The equation of state of the extended Hubbard model on the zigzag ladder

Spin-½ electrons move on an infinite one-dimensional lattice. The bonds are of two types:
  α (first neighbours): j–(j+1), with t = 1
  β (second neighbours): j–(j+2), with t = −1
Each site has four bonds.

  H = Σ_bonds [−t T_ij + V n_i n_j] + Σ_sites U d_i,

with T_ij = Σ_σ (c†_iσ c_jσ + h.c.), n_i = n_i↑ + n_i↓ and d_i = n_i↑ n_i↓. Here V = 1.5 and U = 16. Let e(n) be the ground-state energy per site at n electrons per site. What do bounds on it prove about the chemical potential, the charge gap at n = 1 and phase separation?

Bounds are rounded outwards (lower ones down, upper ones up), the lines' intercepts down and trial values Φ up. Percentages come from the printed numbers.

Lower bounds come from Anderson's argument. In a symmetry-averaged state equivalent terms have equal means, so one cell of H − μ Σ n_i has the same mean as any cluster operator h with the same total coefficient for each type of term. That mean is at least the lowest level of h over all particle numbers. The coefficients are optimized on the sites 0 1 2 3, and then on 0 1 2 3 4 5 6 7, there with T_ij and S_i·S_j allowed on further pairs (S_i the spin at i), in 11 s a point. Upper bounds are from matrix-product states of bond dimension up to 56. The gap between the two is given relative to the energy that the upper bound gains over uncorrelated sites, filled at random so as to minimize just the on-site terms.

At n = 1, with sites numbered from 1 as listed, the coefficients on four sites, at μ = 15.72, round to
  h = −0.61(T_12 + T_34)/2 − 0.39 T_23 + (T_13 + T_24)/2 + 1.44(d_1 + d_4)/2 + 14.56(d_2 + d_3)/2 + 0.64(n_1 n_2 + n_3 n_4)/2 + 0.86 n_2 n_3 + 1.5(n_1 n_3 + n_2 n_4)/2 − 3.64(n_1 + n_4)/2 − 12.08(n_2 + n_3)/2.
With 0, 1, 2, … electrons the lowest levels are about 0.00, −6.44, −11.45, −12.52, −13.349, −13.344, −13.12, −9.07, −3.44. The proved minimum gives e ≥ −13.3489 + 15.72 ≥ 2.371.

The table's other lower bounds, including all those on 8 sites, come from separate certificates that are not shown. Unless stated otherwise, what follows uses the better lower bound in each row. Each certificate holds at every density, as a line of slope μ below e(n).
n | lower bound, 4 sites | lower bound, 8 sites | upper bound | uncorrelated sites | gap | the better bound's line
1/3 | −0.613 | −0.492 | −0.438 | 0.333 | 7.0% | −0.538 + 0.138n
1/2 | −0.680 | −0.316 | −0.224 | 0.750 | 9.4% | −1.446 + 2.259n
2/3 | 0.014 | 0.272 | 0.340 | 1.333 | 6.8% | −2.746 + 4.526n
1 | 2.371 | 2.721 | 2.740 | 3.000 | 7.3% | −11.581 + 14.302n
4/3 | 9.126 | 9.384 | 9.467 | 10.667 | 6.9% | −20.268 + 22.239n
3/2 | 12.857 | 13.306 | 13.412 | 14.750 | 7.9% | −24.238 + 25.029n
5/3 | 17.614 | 17.774 | 17.838 | 19.000 | 5.5% | −29.155 + 28.157n
Exactly, e(0) = 0 and e(2) = 28.

Since e is convex, its slopes on either side of n lie between those of any chords to a lower and a higher density. The best chords give:
  n = 1/3: μ ≥ (−0.492 − 0)/(1/3) ≥ −1.48 and μ ≤ (−0.224 + 0.492)/(1/6) ≤ 1.61
  n = 1/2: μ ≥ (−0.316 + 0.438)/(1/6) ≥ 0.73 and μ ≤ (0.340 + 0.316)/(1/6) ≤ 3.94
  n = 2/3: μ ≥ (0.272 + 0.224)/(1/6) ≥ 2.97 and μ ≤ (2.740 − 0.272)/(1/3) ≤ 7.41
  n = 1: μ ≥ (2.721 − 0.340)/(1/3) ≥ 7.14 and μ ≤ (9.467 − 2.721)/(1/3) ≤ 20.24
  n = 4/3: μ ≥ (9.384 − 2.740)/(1/3) ≥ 19.93 and μ ≤ (13.412 − 9.384)/(1/6) ≤ 24.17
  n = 3/2: μ ≥ (13.306 − 9.467)/(1/6) ≥ 23.03 and μ ≤ (17.838 − 13.306)/(1/6) ≤ 27.20
  n = 5/3: μ ≥ (17.774 − 13.412)/(1/6) ≥ 26.17 and μ ≤ (28 − 17.774)/(1/3) ≤ 30.68
The charge gap at n = 1, the jump of the slope, is at most 20.24 − 7.14 = 13.1. Chords cannot show that it is positive.

If two densities coexist, e is linear between them. That rules out these pairs, and any that enclose them:
  0 and 1/2: mixed with weights 1/3 and 2/3, they have energy at least −0.211, but e(1/3) ≤ −0.438;
  1/3 and 2/3: mixed with weights 1/2 and 1/2, they have energy at least −0.110, but e(1/2) ≤ −0.224;
  1/2 and 1: mixed with weights 2/3 and 1/3, they have energy at least 0.696, but e(2/3) ≤ 0.340;
  2/3 and 4/3: mixed with weights 1/2 and 1/2, they have energy at least 4.828, but e(1) ≤ 2.740;
  1 and 3/2: mixed with weights 1/3 and 2/3, they have energy at least 9.777, but e(4/3) ≤ 9.467;
  4/3 and 5/3: mixed with weights 1/2 and 1/2, they have energy at least 13.579, but e(3/2) ≤ 13.412;
  3/2 and 2: mixed with weights 2/3 and 1/3, they have energy at least 18.204, but e(5/3) ≤ 17.838.

At a given μ the density minimizes e − μn. A line a + sn and a trial value Φ of e − μn then require a + (s − μ)n ≤ Φ.
  At μ = 5.5 the state with n = 2/3 reaches −3.326, so n ≥ (−3.326 + 2.746)/(4.526 − 5.5) ≥ 0.59 and n ≤ (−3.326 + 11.581)/(14.302 − 5.5) ≤ 0.94.
  At μ = 11.5 the state with n = 1 reaches −8.760, so n ≥ (−8.760 + 2.746)/(4.526 − 11.5) ≥ 0.86 and n ≤ (−8.760 + 11.581)/(14.302 − 11.5) ≤ 1.01.
  At μ = 17 the state with n = 1 reaches −14.260, so n ≥ (−14.260 + 11.581)/(14.302 − 17) ≥ 0.99 and n ≤ (−14.260 + 20.268)/(22.239 − 17) ≤ 1.15.
  At μ = 22.5 the state with n = 4/3 reaches −20.533, so n ≥ (−20.533 + 11.581)/(14.302 − 22.5) ≥ 1.09 and n ≤ (−20.533 + 24.238)/(25.029 − 22.5) ≤ 1.47.